Which rows of the Q and G conditions a lower bound can do without

Example 1: triplet glyoxylic acid, in the valence orbitals of 6-31G

Triplet glyoxylic acid (C₂H₂O₃, SMILES O=CC(=O)O, with its heavy atoms numbered from the left). Its nuclei are fixed at these points, in Å:
O1 −0.138 −1.856 0
C2 0.594 −0.861 0
C3 0.103 0.515 0
O4 0.836 1.494 0
O5 −1.239 0.553 0
H6 1.685 −0.921 0
H7 −1.542 1.473 0
We keep 28 electrons in 22 localized ROHF/6-31G valence orbitals of the triplet, freeze 10 core electrons and leave out everything beyond the span of the intrinsic atomic orbitals (built on a minimal ANO-RCC basis). Filled in Hartree–Fock: 1 = sp(O1), 2 = σ(O1–C2), 3 = πz(O1–C2), 4 = σ(C2–C3), 5 = σ(C2–H6), 6 = σ(C3–O4), 7 = πz(C3–O4), 8 = σ(C3–O5), 9 = sp(O4), 10 = p(O4), 11 = sp(O5), 12 = pz(O5), 13 = σ(O5–H7). Half filled: 14 = p(O1), 15 = πz*(O1–C2). Empty: 16 = σ*(O1–C2), 17 = σ*(C2–C3), 18 = πz*(C2–C3–O4), 19 = σ*(C2–H6), 20 = σ*(C3–O4), 21 = σ*(C3–O5), 22 = σ*(O5–H7).

H is the Hamiltonian in these orbitals, defined by its integrals rounded to doubles, and E₀ is its lowest triplet energy, in this finite basis and not the continuum. Energies are in millihartree, measured from the Hartree–Fock energy, rounded to −301.25747 hartree. Hartree–Fock means the solution that our iterations reach, which need not be the lowest. Bounds are proved, rounding errors included, and other numbers are only computed. The bounds are rounded outwards, and the windows between them come from the printed numbers, as do percentages. A solve can stop short of its optimum, usually by under 0.1 millihartree, so two solves of the same program can differ slightly.

A lower bound L comes from a semidefinite program that writes H − L as a sum of squares, plus terms that vanish at this electron number and spin. The P, Q and G conditions supply the squares O†O in which O is a sum of terms a_p a_q (P), of terms a†_p a†_q (Q), or of terms a†_p a_q and a constant (G). We take the state with S_z = S. The dual program minimizes the energy over one- and two-electron density matrices that give the vanishing terms a zero mean and no allowed square a negative one. No real state need have these relaxed density matrices. A square's mean is a quadratic form in its coefficients, so each condition says that this form's matrix has no negative eigenvalue. To write it, we normal-order the terms with respect to Hartree–Fock, and count distinct products of spin-orbital operators as orthonormal.

An upper bound comes from a trial state, for which we try two or more choices of orbitals and starting point, suggested by a rough solve of a larger program that also has squares of cubic operators, and keep the most promising. Apart from the bound, we compute the state's second-order perturbation correction, from a random sample of its terms if there are too many to sum.

A selected-CI trial state of about 1 million determinants in localized orbitals gives E₀ ≤ −236.1, and second-order perturbation theory would lower its energy by 1.2. P, Q and G give E₀ ≥ −320.8, so the window between the bounds is 84.7 wide.

Each of P, Q and G splits into blocks by the spin of O, with a row for each of its orthonormal two-operator terms. The table describes an optimal certificate. A block's weight is the sum of its squared coefficients, its rank counts the orthogonal squares that weigh over 1 millihartree, and its slack is the mean of its squares in the trial state.
block | rows | rank | weight | slack
same-spin P | 462 | 14 | 640 | 1.3
opposite-spin P | 484 | 27 | 1400 | 3.8
same-spin Q | 462 | 126 | 6700 | 5.0
opposite-spin Q | 484 | 160 | 13000 | 10.5
spin-conserving G | 968 | 195 | 25000 | 53.8
spin-flip G | 968 | 136 | 6400 | 10.1

We now remove rows from Q and G, to make the program smaller. We sort the orbitals into classes: n = 1, 9–12 (filled, on one atom); f = 2–8, 13 (other filled); h = 14, 15 (half filled); e = 16–22 (empty). The rows n†e of G are the terms a†_p a_q with p in n and q in e, the rows n†e† of Q are the terms a†_p a†_q, and ∗ is any orbital. Each round tries several removals, solves each roughly to find its loss, and keeps the one that loses least per row. We then solve that one accurately, so its bound can differ a little from what the loss suggests. Before solving, we find the rows' weight in the present certificate, and their deletion cost: the mean that the squares would have at the relaxed density matrices, where they now vanish, if we just deleted those terms.

A round's candidates are all such sets of rows, each within one block, that hold over 3.5% of the rows left in Q and G, counting as one any that would remove the same pairs of orbitals from the same block. With P, Q and G alone, we pass over any candidate that has 30% or more of the weight that Q and G began with. If we have more than eight to choose from, we try the four with the lowest value of (deletion cost + 0.01 × weight + 0.3)/rows^1.5, and four others at random. We leave out of the tables any whose solve doesn't converge. We stop after 11 rounds, or sooner if our losses reach half the window of P, Q and G, or if a round has fewer than four removals to compare.

Round 1, with 2882 rows of Q and G. We try 8 of the 30 candidates.
removal | rows | weight | deletion cost
(a) f†e† from same-spin Q | 112 | 2900 | 5.7
(b) ∗†∗† from same-spin Q | 462 | 6700 | 0.00
(c) f†∗† from opposite-spin Q | 288 | 7300 | 33.3
(d) n†∗ from spin-conserving G | 220 | 5100 | 46.0
(e) e†f from spin-flip G | 112 | 22 | 20.8
(f) ∗†n from spin-flip G | 220 | 570 | 4.8
(g) ∗†f from spin-flip G | 352 | 1200 | 26.6
(h) ∗†∗ from spin-flip G | 968 | 6400 | 0.00
Losses (here and below, from the unrounded bounds), smallest first: (f) 5.1, (a) 5.9, (b) 9.4, (e) 12.3, (g) 17.6, (h) 19.1, (c) 35.7, (d) 1160.
We remove (h), which leaves E₀ ≥ −339.9, a window of 103.8.

Round 2, with 1914 rows of Q and G. We try 8 of the 33 candidates.
removal | rows | weight | deletion cost
(a) f†∗† from same-spin Q | 280 | 5400 | 8.7
(b) h†∗† from same-spin Q | 82 | 1200 | 4.0
(c) ∗†∗† from same-spin Q | 462 | 8400 | 0.00
(d) ∗†∗† from opposite-spin Q | 484 | 14000 | 0.00
(e) n†f from spin-conserving G | 80 | 700 | 6.8
(f) f†n from spin-conserving G | 80 | 260 | 5.0
(g) f†f from spin-conserving G | 128 | 3900 | 74.9
(h) e†e from spin-conserving G | 98 | 4400 | 75.9
Losses, smallest first: (b) 4.7, (f) 9.7, (e) 10.0, (a) 11.2, (c) 12.0, (d) 67.5, (g) 4670, (h) 4770.
We remove (c), which leaves E₀ ≥ −351.9, a window of 115.8.

Round 3, with 1452 rows of Q and G. We try 8 of the 26 candidates.
removal | rows | weight | deletion cost
(a) n†e† from opposite-spin Q | 70 | 1100 | 7.5
(b) f†f† from opposite-spin Q | 64 | 4100 | 38.6
(c) h†∗† from opposite-spin Q | 84 | 1800 | 11.6
(d) e†∗† from opposite-spin Q | 259 | 4200 | 60.6
(e) f†n from spin-conserving G | 80 | 540 | 8.4
(f) e†f from spin-conserving G | 112 | 180 | 173
(g) ∗†n from spin-conserving G | 220 | 2700 | 74.9
(h) ∗†h from spin-conserving G | 88 | 1800 | 59.0
Losses, smallest first: (a) 9.4, (b) 36.4, (c) 38.0, (d) 57.7, (e) 87.6, (f) 732, (h) 1490, (g) 8010.
We remove (a), which leaves E₀ ≥ −361.3, a window of 125.2.

Round 4, with 1382 rows of Q and G. We try 8 of the 27 candidates.
removal | rows | weight | deletion cost
(a) f†e† from opposite-spin Q | 112 | 2200 | 5.6
(b) f†∗† from opposite-spin Q | 288 | 8700 | 48.2
(c) h†∗† from opposite-spin Q | 84 | 1500 | 11.4
(d) e†e† from opposite-spin Q | 49 | 49 | 46.9
(e) ∗†∗† from opposite-spin Q | 414 | 12000 | 0.00
(f) n†n from spin-conserving G | 50 | 2800 | 48.1
(g) f†n from spin-conserving G | 80 | 790 | 12.2
(h) f†e from spin-conserving G | 112 | 9700 | 178
Losses, smallest first: (a) 16.2, (d) 32.1, (c) 36.4, (b) 51.6, (e) 74.1, (g) 103, (h) 1840, (f) 15700.
We remove (a), which leaves E₀ ≥ −377.6, a window of 141.5.

In all, removing 56% of the rows of Q and G has taken the window from 84.7 to 141.5.

Example 2: the cyclopentadienyl radical, in the valence orbitals of 6-31G

The definitions and methods carry over from above, with every symbol now referring to this example.

The cyclopentadienyl radical (C₅H₅, SMILES C1=CC=C[CH]1, with its heavy atoms numbered from the left). Its nuclei are fixed at these points, in Å:
C1 0 −1.151 −0.354
C2 0 −0.729 0.945
C3 0 0.729 0.945
C4 0 1.151 −0.354
C5 0 0 −1.181
H6 0 −2.166 −0.704
H7 0 −1.338 1.83
H8 0 1.338 1.83
H9 0 2.166 −0.704
H10 0 0 −2.257
We keep 25 electrons in 25 localized ROHF/6-31G valence orbitals of the doublet, freeze 10 core electrons and leave out everything beyond the span of the intrinsic atomic orbitals (built on a minimal ANO-RCC basis). Filled in Hartree–Fock: 1 = σ(C1–C2), 2 = π(C1–C2), 3 = σ(C1–C5), 4 = σ(C1–H6), 5 = σ(C2–C3), 6 = σ(C2–H7), 7 = σ(C3–C4), 8 = π(C3–C4), 9 = σ(C3–H8), 10 = σ(C4–C5), 11 = σ(C4–H9), 12 = σ(C5–H10). Half filled: 13 = p(C2) + p(C3) − p(C5). Empty: 14 = σ*(C1–C2), 15 = π*(C2–C1–C5), 16 = σ*(C1–C5), 17 = σ*(C1–H6), 18 = σ*(C2–C3), 19 = σ*(C2–H7), 20 = σ*(C3–C4), 21 = π*(C3–C4–C5), 22 = σ*(C3–H8), 23 = σ*(C4–C5), 24 = σ*(C4–H9), 25 = σ*(C5–H10).

H is the Hamiltonian in these orbitals, defined by its integrals rounded to doubles, and E₀ is its lowest doublet energy, in this finite basis and not the continuum. Energies are in millihartree, measured from the Hartree–Fock energy, rounded to −192.10579 hartree.

A selected-CI trial state of about 500,000 determinants in localized orbitals gives E₀ ≤ −319.0, and second-order perturbation theory would lower its energy by 4.2. P, Q and G give E₀ ≥ −473.8, so the window between the bounds is 154.8 wide.

The table describes an optimal certificate.
block | rows | rank | weight | slack
same-spin P | 600 | 51 | 3000 | 5.1
opposite-spin P | 625 | 88 | 3500 | 9.6
same-spin Q | 600 | 41 | 1400 | 4.6
opposite-spin Q | 625 | 84 | 3700 | 14.6
spin-conserving G | 1250 | 252 | 31000 | 101.7
spin-flip G | 1250 | 155 | 6100 | 19.1

We now remove rows from Q and G, to make the program smaller. We sort the orbitals into classes: c = 2, 8, 15, 21 (most correlated, with an occupation in the trial state more than 0.06 from Hartree–Fock's); f = 1, 3–7, 9–12 (other filled); h = 13 (half filled); e = 14, 16–20, 22–25 (other empty). The rows c†e of G are the terms a†_p a_q with p in c and q in e, the rows c†e† of Q are the terms a†_p a†_q, and ∗ is any orbital.

Round 1, with 3725 rows of Q and G. We try 8 of the 32 candidates.
removal | rows | weight | deletion cost
(a) f†e† from same-spin Q | 200 | 730 | 0.54
(b) f†∗† from same-spin Q | 390 | 1100 | 2.6
(c) e†∗† from same-spin Q | 390 | 800 | 2.5
(d) ∗†∗† from same-spin Q | 600 | 1400 | 0.00
(e) f†∗† from opposite-spin Q | 400 | 3400 | 38.8
(f) ∗†f from spin-conserving G | 500 | 6700 | 340
(g) f†∗ from spin-flip G | 500 | 4400 | 43.5
(h) ∗†∗ from spin-flip G | 1250 | 6100 | 0.00
Losses (here and below, from the unrounded bounds), smallest first: (a) 1.4, (c) 2.0, (b) 2.1, (d) 2.4, (e) 21.5, (g) 37.4, (h) 41.9, (f) 10200.
We remove (d), which leaves E₀ ≥ −476.2, a window of 157.2.

Round 2, with 3125 rows of Q and G. We try 8 of the 27 candidates.
removal | rows | weight | deletion cost
(a) f†e† from opposite-spin Q | 200 | 410 | 0.56
(b) ∗†∗† from opposite-spin Q | 625 | 3700 | 0.00
(c) c†∗ from spin-conserving G | 200 | 3300 | 93.3
(d) e†e from spin-conserving G | 200 | 6200 | 110
(e) f†f from spin-flip G | 200 | 1700 | 4.1
(f) f†∗ from spin-flip G | 500 | 4600 | 44.1
(g) e†∗ from spin-flip G | 500 | 1100 | 39.4
(h) ∗†∗ from spin-flip G | 1250 | 6500 | 0.00
Losses, smallest first: (a) 1.9, (e) 10.1, (b) 22.2, (g) 37.9, (f) 38.8, (h) 43.7, (c) 3780, (d) 10400.
We remove (a), which leaves E₀ ≥ −478.1, a window of 159.1.

Round 3, with 2925 rows of Q and G. We try 8 of the 26 candidates.
removal | rows | weight | deletion cost
(a) c†∗† from opposite-spin Q | 184 | 560 | 5.4
(b) ∗†∗† from opposite-spin Q | 425 | 3000 | 0.00
(c) e†∗ from spin-conserving G | 500 | 6800 | 336
(d) c†∗ from spin-flip G | 200 | 680 | 10.3
(e) f†f from spin-flip G | 200 | 1800 | 4.5
(f) e†∗ from spin-flip G | 500 | 1200 | 39.5
(g) ∗†e from spin-flip G | 500 | 4000 | 43.7
(h) ∗†∗ from spin-flip G | 1250 | 6700 | 0.00
Losses, smallest first: (e) 11.6, (a) 13.7, (b) 20.3, (d) 22.0, (f) 38.7, (g) 39.3, (h) 44.9, (c) 12300.
We remove (h), which leaves E₀ ≥ −523.0, a window of 204.0.

Round 4, with 1675 rows of Q and G. We try 8 of the 23 candidates.
removal | rows | weight | deletion cost
(a) c†e† from opposite-spin Q | 80 | 33 | 7.8
(b) c†∗† from opposite-spin Q | 184 | 910 | 4.6
(c) e†∗† from opposite-spin Q | 200 | 74 | 41.0
(d) ∗†∗† from opposite-spin Q | 425 | 3300 | 0.00
(e) c†e from spin-conserving G | 80 | 2100 | 21.6
(f) f†c from spin-conserving G | 80 | 2600 | 29.3
(g) f†f from spin-conserving G | 200 | 8100 | 124
(h) e†∗ from spin-conserving G | 500 | 7100 | 424
Losses, smallest first: (a) 2.7, (b) 8.8, (c) 9.7, (d) 12.0, (e) 56.1, (f) 165, (h) 16900, (g) 20500.
We remove (d), which leaves E₀ ≥ −535.0, a window of 216.0.

Round 5, with 1250 rows of Q and G. We try 8 of the 17 candidates.
removal | rows | weight | deletion cost
(a) c†e from spin-conserving G | 80 | 2500 | 23.4
(b) c†∗ from spin-conserving G | 200 | 4800 | 103
(c) h†∗ from spin-conserving G | 50 | 1100 | 40.5
(d) e†c from spin-conserving G | 80 | 250 | 23.8
(e) e†∗ from spin-conserving G | 500 | 8000 | 464
(f) ∗†c from spin-conserving G | 200 | 5500 | 89.0
(g) ∗†f from spin-conserving G | 500 | 9100 | 489
(h) ∗†h from spin-conserving G | 50 | 940 | 47.6
Losses, smallest first: (d) 43.6, (a) 91.3, (h) 529, (c) 659, (f) 19900, (e) 22300, (b) 23200, (g) 41300.
We remove (d), which leaves E₀ ≥ −578.6, a window of 259.6.

In all, removing 69% of the rows of Q and G has taken the window from 154.8 to 259.6.

Example 3: the propargyl radical with its C2–C3 bond stretched to 1.55 Å, in 6-31G*

The definitions and methods carry over from above, with every symbol now referring to this example.

The propargyl radical (C₃H₃, SMILES C#C[CH2], with its heavy atoms numbered from the left), with its C2–C3 bond stretched from 1.35 to 1.55 Å. Its nuclei are fixed at these points, in Å:
C1 0 0 1.406
C2 0 0 0.186
C3 0 0 −1.364
H4 0 0 2.454
H5 0 0.925 −1.912
H6 0 −0.925 −1.912
We keep 15 electrons in 45 localized ROHF/6-31G* orbitals of the doublet, and freeze 6 core electrons. Filled in Hartree–Fock: 1 = σ(C1–C2), 2 = πx(C1–C2), 3 = πy(C1–C2), 4 = σ(C1–H4), 5 = σ(C2–C3), 6 = σ(C3–H5), 7 = σ(C3–H6). Half filled: 8 = px(C3). Empty: 9 = σ*(C1–C2), 10 = πx*(C1–C2), 11 = πy*(C1–C2), 12 = σ*(C1–H4), 13 = σ*(C2–C3), 14 = σ*(C3–H5), 15 = σ*(C3–H6). Outer (empty, and beyond the valence shells): 16–24 = s, px, py, pz, dxy, dyz, dz², dxz, dx²−y² on C1; 25–33 = s, px, py, pz, dxy, dyz, dz², dxz, dx²−y² on C2; 34–42 = s, px, py, pz, dxy, dyz, dz², dxz, dx²−y² on C3; 43 = s on H4; 44 = s on H5; 45 = s on H6.

H is the Hamiltonian in these orbitals, defined by its integrals rounded to doubles, and E₀ is its lowest doublet energy, in this finite basis and not the continuum. Energies are in millihartree, measured from the Hartree–Fock energy, rounded to −115.22160 hartree.

A selected-CI trial state of about 1 million determinants in localized orbitals gives E₀ ≤ −388.3, and second-order perturbation theory would lower its energy by 10.0. P, Q and G give E₀ ≥ −509.3, so the window between the bounds is 121.0 wide.

The table describes an optimal certificate.
block | rows | rank | weight | slack
same-spin P | 1980 | 1178 | 89000 | 10.8
opposite-spin P | 2025 | 1322 | 110000 | 24.7
same-spin Q | 1980 | 1 | 22 | 0.2
opposite-spin Q | 2025 | 17 | 1200 | 4.1
spin-conserving G | 4050 | 446 | 85000 | 67.2
spin-flip G | 4050 | 318 | 24000 | 13.9

We now remove rows from Q and G, to make the program smaller. We sort the orbitals into classes: b = 4, 6, 7 (filled bonds to H); B = 12, 14, 15 (empty antibonds to H); f = 1–3, 5 (other filled); h = 8 (half filled); e = 9–11, 13, 16–45 (other empty). The rows b†e of G are the terms a†_p a_q with p in b and q in e, the rows b†e† of Q are the terms a†_p a†_q, and ∗ is any orbital.

Round 1, with 12105 rows of Q and G. We try 8 of the 14 candidates.
removal | rows | weight | deletion cost
(a) e†e† from same-spin Q | 1122 | 0.0 | 0.01
(b) e†∗† from same-spin Q | 1870 | 19 | 0.03
(c) ∗†∗† from same-spin Q | 1980 | 22 | 0.00
(d) ∗†∗† from opposite-spin Q | 2025 | 1200 | 0.00
(e) e†e from spin-conserving G | 2312 | 23000 | 79.0
(f) e†∗ from spin-conserving G | 3060 | 24000 | 359
(g) e†e from spin-flip G | 2312 | 4600 | 5.2
(h) e†∗ from spin-flip G | 3060 | 4700 | 30.2
Losses (here and below, from the unrounded bounds), smallest first: (a) 0.00, (b) 0.03, (c) 0.03, (d) 6.5, (g) 6.7, (h) 18.9, (e) 3940, (f) 4780.
We remove (a), which leaves E₀ ≥ −509.4, a window of 121.1.

Round 2, with 10983 rows of Q and G. We try 8 of the 13 candidates.
removal | rows | weight | deletion cost
(a) e†∗† from same-spin Q | 748 | 16 | 0.03
(b) ∗†∗† from same-spin Q | 858 | 19 | 0.00
(c) e†e† from opposite-spin Q | 1156 | 13 | 12.7
(d) e†∗† from opposite-spin Q | 1904 | 34 | 15.8
(e) ∗†∗† from opposite-spin Q | 2025 | 1200 | 0.00
(f) e†e from spin-conserving G | 2312 | 23000 | 79.1
(g) e†∗ from spin-conserving G | 3060 | 24000 | 359
(h) e†e from spin-flip G | 2312 | 4600 | 5.2
Losses, smallest first: (b) 0.04, (a) 0.04, (c) 5.7, (d) 6.1, (e) 6.5, (h) 6.7, (f) 3950, (g) 4810.
We remove (b), which leaves E₀ ≥ −509.4, a window of 121.1.

Round 3, with 10125 rows of Q and G. We try 8 of the 15 candidates.
removal | rows | weight | deletion cost
(a) e†e† from opposite-spin Q | 1156 | 13 | 12.8
(b) e†∗† from opposite-spin Q | 1904 | 34 | 15.8
(c) ∗†∗† from opposite-spin Q | 2025 | 1200 | 0.00
(d) e†∗ from spin-conserving G | 3060 | 24000 | 359
(e) ∗†f from spin-conserving G | 360 | 2200 | 293
(f) f†∗ from spin-flip G | 360 | 9700 | 23.1
(g) e†e from spin-flip G | 2312 | 4600 | 5.2
(h) e†∗ from spin-flip G | 3060 | 4700 | 30.2
Losses, smallest first: (a) 5.7, (b) 6.1, (c) 6.5, (g) 6.7, (f) 15.4, (h) 18.9, (e) 2380, (d) 4810.
We remove (g), which leaves E₀ ≥ −516.1, a window of 127.8.

Round 4, with 7813 rows of Q and G. We try 8 of the 15 candidates.
removal | rows | weight | deletion cost
(a) f†∗† from opposite-spin Q | 344 | 440 | 9.4
(b) e†e† from opposite-spin Q | 1156 | 13 | 12.6
(c) e†∗† from opposite-spin Q | 1904 | 40 | 15.8
(d) ∗†∗† from opposite-spin Q | 2025 | 1100 | 0.00
(e) e†e from spin-conserving G | 2312 | 24000 | 79.2
(f) e†∗ from spin-conserving G | 3060 | 24000 | 369
(g) ∗†f from spin-conserving G | 360 | 2400 | 303
(h) e†∗ from spin-flip G | 748 | 63 | 24.9
Losses, smallest first: (a) 4.0, (b) 5.7, (c) 6.2, (d) 6.5, (h) 12.2, (g) 2410, (e) 4360, (f) 5180.
We remove (d), which leaves E₀ ≥ −522.6, a window of 134.3.

Round 5, with 5788 rows of Q and G. We try 8 of the 31 candidates.
removal | rows | weight | deletion cost
(a) B†e from spin-conserving G | 204 | 3600 | 9.7
(b) e†∗ from spin-conserving G | 3060 | 26000 | 382
(c) b†∗ from spin-flip G | 270 | 7000 | 18.8
(d) B†e from spin-flip G | 204 | 370 | 0.73
(e) B†∗ from spin-flip G | 270 | 440 | 11.4
(f) e†B from spin-flip G | 204 | 37 | 0.49
(g) e†∗ from spin-flip G | 748 | 68 | 27.6
(h) ∗†∗ from spin-flip G | 1738 | 17000 | 0.00
Losses, smallest first: (f) 0.41, (d) 0.61, (e) 4.7, (c) 7.1, (g) 12.4, (h) 14.3, (a) 24.9, (b) 6550.
We remove (f), which leaves E₀ ≥ −523.0, a window of 134.7.

Round 6, with 5584 rows of Q and G. We try 8 of the 29 candidates.
removal | rows | weight | deletion cost
(a) b†∗ from spin-conserving G | 270 | 24000 | 150
(b) e†b from spin-conserving G | 204 | 56 | 53.7
(c) e†e from spin-conserving G | 2312 | 26000 | 85.8
(d) B†e from spin-flip G | 204 | 200 | 0.35
(e) e†b from spin-flip G | 204 | 7.2 | 7.0
(f) e†∗ from spin-flip G | 544 | 31 | 26.7
(g) ∗†e from spin-flip G | 748 | 15000 | 28.4
(h) ∗†∗ from spin-flip G | 1534 | 16000 | 0.00
Losses, smallest first: (d) 0.44, (e) 3.7, (f) 12.0, (g) 12.6, (h) 13.9, (b) 107, (a) 3540, (c) 5080.
We remove (d), which leaves E₀ ≥ −523.4, a window of 135.1.

Round 7, with 5380 rows of Q and G. We try 8 of the 27 candidates.
removal | rows | weight | deletion cost
(a) e†e from spin-conserving G | 2312 | 26000 | 86.3
(b) b†e from spin-flip G | 204 | 5300 | 6.8
(c) f†e from spin-flip G | 272 | 8000 | 19.7
(d) f†∗ from spin-flip G | 360 | 8200 | 20.5
(e) e†b from spin-flip G | 204 | 7.0 | 6.7
(f) e†∗ from spin-flip G | 544 | 30 | 26.2
(g) ∗†b from spin-flip G | 270 | 120 | 17.0
(h) ∗†∗ from spin-flip G | 1330 | 15000 | 0.00
Losses, smallest first: (e) 3.6, (b) 4.4, (g) 6.3, (c) 10.1, (d) 10.7, (f) 11.8, (h) 13.5, (a) 5090.
We remove (h), which leaves E₀ ≥ −536.9, a window of 148.6.

Round 8, with 4050 rows of Q and G. We try 8 of the 16 candidates.
removal | rows | weight | deletion cost
(a) b†∗ from spin-conserving G | 270 | 29000 | 166
(b) B†e from spin-conserving G | 204 | 4400 | 10.6
(c) B†∗ from spin-conserving G | 270 | 5700 | 104
(d) e†B from spin-conserving G | 204 | 500 | 7.0
(e) e†e from spin-conserving G | 2312 | 29000 | 89.4
(f) e†∗ from spin-conserving G | 3060 | 30000 | 410
(g) ∗†b from spin-conserving G | 270 | 2300 | 184
(h) ∗†B from spin-conserving G | 270 | 5500 | 88.8
Losses, smallest first: (d) 12.9, (b) 27.7, (h) 4970, (e) 6290, (c) 6890, (f) 8470, (g) 14600, (a) 17800.
We remove (d), which leaves E₀ ≥ −549.8, a window of 161.5.

Round 9, with 3846 rows of Q and G. We try 8 of the 14 candidates.
removal | rows | weight | deletion cost
(a) b†e from spin-conserving G | 204 | 23000 | 49.3
(b) B†e from spin-conserving G | 204 | 3300 | 10.2
(c) B†∗ from spin-conserving G | 270 | 4400 | 108
(d) e†b from spin-conserving G | 204 | 64 | 61.8
(e) e†e from spin-conserving G | 2312 | 29000 | 89.7
(f) e†∗ from spin-conserving G | 2856 | 29000 | 410
(g) ∗†b from spin-conserving G | 270 | 2300 | 191
(h) ∗†f from spin-conserving G | 360 | 2800 | 337
Losses, smallest first: (b) 61.0, (d) 129, (a) 471, (e) 6300, (c) 7090, (f) 8450, (h) 10600, (g) 14600.
We remove (b), which leaves E₀ ≥ −610.8, a window of 222.5.

In all, removing 70% of the rows of Q and G has taken the window from 121.0 to 222.5.